The Neumann gap of a polyomino of 24 squares

· · A B C D · · ·
· · · E F G · H ·
· · · I · J K L M
N O P Q R S · T ·
· · U V · · · · ·
· W X · · · · · ·

With ∂ψ/∂n = 0 on the boundary of these 24 unit squares, the continuum −∇² has λ₁ = 0. Bound λ₂. How good are the upper bounds from its area and moments?

Bounds are rounded outwards (lower ones down, upper ones up). Widths and ratios come from the printed bounds.

Let m be the mean of ψ on a square. Over adjacent pairs, Σ(m − m′)² ≤ ∫|∇ψ|², and the variance within the squares is at most ∫|∇ψ|²/π². Adding the variances between and within them gives 1/λ₂ ≤ 1/a + 1/π², where a is the gap of the squares' graph Laplacian.

Dropping CF, DG, GJ and UV leaves a tree. Join every pair of squares by its path. By Cauchy–Schwarz, 24/a is at most the largest total length of the paths through one link.

link | smaller side | sizes | each side's summed distances to it | total length
QR | HJKLMRST | 8, 16 | 25, 42 | 8×16 + 16×25 + 8×42 = 864
RS | HJKLMST | 7, 17 | 18, 58 | 7×17 + 17×18 + 7×58 = 831
IQ | ABCDEFGI | 8, 16 | 18, 49 | 8×16 + 16×18 + 8×49 = 808
JS | HJKLMT | 6, 18 | 12, 75 | 6×18 + 18×12 + 6×75 = 774
EI | ABCDEFG | 7, 17 | 11, 65 | 7×17 + 17×11 + 7×65 = 761
JK | HKLMT | 5, 19 | 7, 93 | 5×19 + 19×7 + 5×93 = 693
PQ | NOPUWX | 6, 18 | 9, 60 | 6×18 + 18×9 + 6×60 = 630
KL | HLMT | 4, 20 | 3, 112 | 4×20 + 20×3 + 4×112 = 588
BE | ABCD | 4, 20 | 4, 85 | 4×20 + 20×4 + 4×85 = 500
PU | UWX | 3, 21 | 3, 81 | 3×21 + 21×3 + 3×81 = 369
BC | CD | 2, 22 | 1, 106 | 2×22 + 22×1 + 2×106 = 278
UX | WX | 2, 22 | 1, 102 | 2×22 + 22×1 + 2×102 = 270
EF | FG | 2, 22 | 1, 90 | 2×22 + 22×1 + 2×90 = 246
OP | NO | 2, 22 | 1, 84 | 2×22 + 22×1 + 2×84 = 234
HL | H | 1, 23 | 0, 134 | 23 + 134 = 157
LM | M | 1, 23 | 0, 134 | 23 + 134 = 157
LT | T | 1, 23 | 0, 134 | 23 + 134 = 157
CD | D | 1, 23 | 0, 128 | 23 + 128 = 151
WX | W | 1, 23 | 0, 124 | 23 + 124 = 147
FG | G | 1, 23 | 0, 112 | 23 + 112 = 135
AB | A | 1, 23 | 0, 108 | 23 + 108 = 131
NO | N | 1, 23 | 0, 106 | 23 + 106 = 129
QV | V | 1, 23 | 0, 74 | 23 + 74 = 97

So a ≥ 1/36 and λ₂ ≥ 0.0276. The full Laplacian has the diagonal (1, 3, 3, 2, 3, 3, 3, 1, 2, 3, 2, 4, 1, 1, 2, 3, 4, 2, 2, 1, 3, 2, 1, 2). With 0.0738 taken off it, the pivots are 0.926, 1.85, 2.38, 1.51, 2.23, 1.64, 1.12, 0.926, 1.00, 1.79, 1.37, 2.12, 0.453, 0.926, 0.847, 1.74, 2.13, 1.46, −0.143, 1.78, 2.21, 0.802, 0.926, 0.0013. Only S's is negative, so a > 0.0738 and λ₂ ≥ 0.0732. From above, try a bilinear ψ with these corner values:

  ·   ·   2   2   3   4   5   ·   ·   ·
  ·   ·   2   2   2   4   5  23  22   ·
  ·   ·   ·  −2   0   5   9  19  23  24
−21 −20 −17  −9  −5   2   8  19  23  24
−21 −20 −16 −13  −8   1   4  23  22   ·
  · −20 −18 −16 −13   ·   ·   ·   ·   ·
  · −19 −19 −18   ·   ·   ·   ·   ·   ·

Summed from A to X, ∫|∇ψ|² = (0 + 4 + 16 + 6 + 64 + 84 + 84 + 52 + 274 + 178 + 664 + 96 + 6 + 6 + 76 + 220 + 196 + 412 + 168 + 52 + 76 + 196 + 10 + 28)/6 = 1484/3, ∫ψ² = (144 + 184 + 388 + 732 + 40 + 312 + 1230 + 17050 + 712 + 1384 + 7138 + 15924 + 19884 + 15132 + 12028 + 6910 + 2854 + 430 + 588 + 17050 + 8968 + 5722 + 13000 + 11356)/36 = 39790/9 and ∫ψ = −1/4. Without its mean, ψ gives λ₂ ≤ 0.112. On triangles of diameter h, Crouzeix–Raviart elements with Liu's correction, and conforming linear ones, give these lower and upper bounds:

h | edges | lower | upper | width/upper | time
1 | 165 | 0.083 | 0.113 | 27% | 10 ms
1/2 | 618 | 0.090 | 0.103 | 13% | 20 ms
1/4 | 2388 | 0.0938 | 0.0984 | 4.7% | 50 ms
1/8 | 9384 | 0.0951 | 0.0970 | 2.0% | 0.4 s (also bounding λ₃ to λ₆)

From the picture's lower left corner, the centroid is (13/3, 79/24), the variances of x and y are 161/36 and 1295/576, and their covariance is 151/144. So 3x + y, less its mean, gives λ₂ ≤ 0.205, which is 2.1 times the table's 0.0970. The disc of equal area (Szegő–Weinberger) gives 1.8412²π/24 ≤ 0.444, or 4.6 times.